Hydrogen in a narrow cone with a harmonic potential: Temple and Lehmann bounds

In atomic units, H = −½∇² − 1/r + 0.005r² acts in the 3D continuum region r < 5, cos θ > √(3/5), with ψ = 0 at r = 5 and ψ = 0 on the cone. Enclose E, the lowest level with the angular factor 5cos³θ − 3cos θ. Levels are counted within that sector.

Bounds, including intermediate ones, are rounded outwards (lower ones down, upper ones up). Gaps and percentages come from the printed numbers.

If E < ρ ≤ E₂, the second level, then (H − E)(H − ρ) ≥ 0. That gives Temple's E ≥ ⟨H⟩ − variance/(ρ − ⟨H⟩) whenever ⟨H⟩ < ρ. The term 0.005r² is at least 0. Removing the wall at r = 5 lowers every level, to the Coulomb level n = 3 + 2 = 5, so E₂ ≥ −1²/(2·5²) = −0.02000. A share 0.12 of the kinetic energy holds −1/r above its level n = 4, −0.03125/0.12. The other 0.88 sees the empty cavity, whose second level exceeds 2.17, so E₂ ≥ 0.88·2.17 − 0.03125/0.12 ≥ 1.649. The tangent 1/r ≤ (13/8)/r² + 2/13 turns the empty cavity's Bessel order 7/2 into 3. That function's second positive zero exceeds 9.761, so E₂ ≥ 9.761²/50 − 2/13 ≥ 1.751. Rounding down, take ρ = 1.7.

The angular factor is an eigenfunction of the angular Laplacian with eigenvalue −12. Put r = 5x and write the radial function as r³ f(x). On 0 < x < 1,
  Hf = [−4x f″ − 32f′ − (40 − 25x³)f]/(200x).
The measure is x⁸ dx, and f needs f(1) = 0. The first three basis functions are
  f₁ = 1 − x,  Hf₁ = −(1/25)/x + 1/5 + (1/8)x² − (1/8)x³
  f₂ = x − x²,  Hf₂ = −(4/25)/x + 4/25 + (1/5)x + (1/8)x³ − (1/8)x⁴
  f₃ = x² − x³,  Hf₃ = −9/25 + (2/5)x + (1/5)x² + (1/8)x⁴ − (1/8)x⁵
i, j | ⟨fᵢ, fⱼ⟩ | ⟨fᵢ, Hfⱼ⟩ | ⟨Hfᵢ, Hfⱼ⟩
1, 1 | 1/495 | 311/171600 | 1071113/360360000
1, 2 | 1/660 | 53629/36036000 | 1949201/640640000
2, 2 | 1/858 | 11563/9009000 | 4845359/1485120000
1, 3 | 1/858 | 3733/3003000 | ≈0.00308852289
2, 3 | 1/1092 | 53527/48048000 | ≈0.00341646712
3, 3 | 1/1365 | 81437/81681600 | ≈0.00366019514

Alone, f₁ has ⟨H⟩ = 933/1040 ≈ 0.89712 and variance 0.666493. Subtracting 0.666493/0.80288 ≈ 0.83013 gives E ≥ 0.066.
The 2×2 secular equation ε² − 3.32128ε + 1.89231 ≈ 0 has roots 0.73037 and 2.5910 (rounded up), so E ≤ 0.73037. Lehmann's vector, which maximizes the Temple bound, is near
  f = 11f₁ − 9f₂ = 11 − 20x + 9x²,
  Hf = 1/x + 19/25 − (9/5)x + (11/8)x² − (5/2)x³ + (9/8)x⁴,
with ⟨H⟩ = 51519/70000 ≈ 0.7360 and variance 0.01155. Subtracting 0.01155/0.964 ≈ 0.0120 gives E ≥ 0.7240.
The 3×3 secular equation ε³ − 7.970429ε² + 15.28141ε − 7.285115 ≈ 0 has roots 0.72774, 1.8597 and 5.3831 (rounded up), so E ≤ 0.72774. Lehmann's vector is near
  f = 10f₁ − 14f₂ + 5f₃ = 10 − 24x + 19x² − 5x³,
  Hf = (46/25)/x − 51/25 − (4/5)x + (9/4)x² − 3x³ + (19/8)x⁴ − (5/8)x⁵,
with ⟨H⟩ ≈ 0.7278862 and variance 8.481e-4. Subtracting 8.481e-4/0.9721 ≈ 0.0008724 gives E ≥ 0.727013.

More polynomials close the gap, which is given relative to Δ = E₂ − E ≈ 1.12:
functions | Ritz upper | Temple with Ritz's vector | Lehmann lower | gap/Δ | seconds
1 | 0.90 | 0.06 | 0.06 | 0.75 | 0.001
2 | 0.7304 | 0.6983 | 0.7240 | 0.0057 | 0.002
3 | 0.72774 | 0.72611 | 0.72704 | 6.3e-4 | 0.003
4 | 0.72755 | 0.72719 | 0.72744 | 9.8e-5 | 0.005
6 | 0.72753047 | 0.72752968 | 0.72753018 | 2.6e-7 | 0.008
8 | 0.72753044582 | 0.72753044514 | 0.72753044558 | 2.1e-10 | 0.01

The lower bound that each floor gives, with three functions (the last is min Hψ/ψ for a polynomial with one node):
floor | ρ | Lehmann
free atom | −0.02 | no bound
shared kinetic energy | 1.649 | 0.726996
inverse-square tangent | 1.751 | 0.727099
local energy | 1.84 | 0.727199
At ρ = 1.7, raising the lower bound from 0.72704 to 0.72753044558 closes 70% of the 3-function gap.

The sector's lowest level of H + g/r is concave in g, with slope ⟨1/r⟩. Local-energy bounds put it above 0.758889 at g = 0.1, above 0.696074 at g = −0.1 and below 0.727531 at g = 0. The two chords give 0.31358 ≤ ⟨1/r⟩ ≤ 0.31457.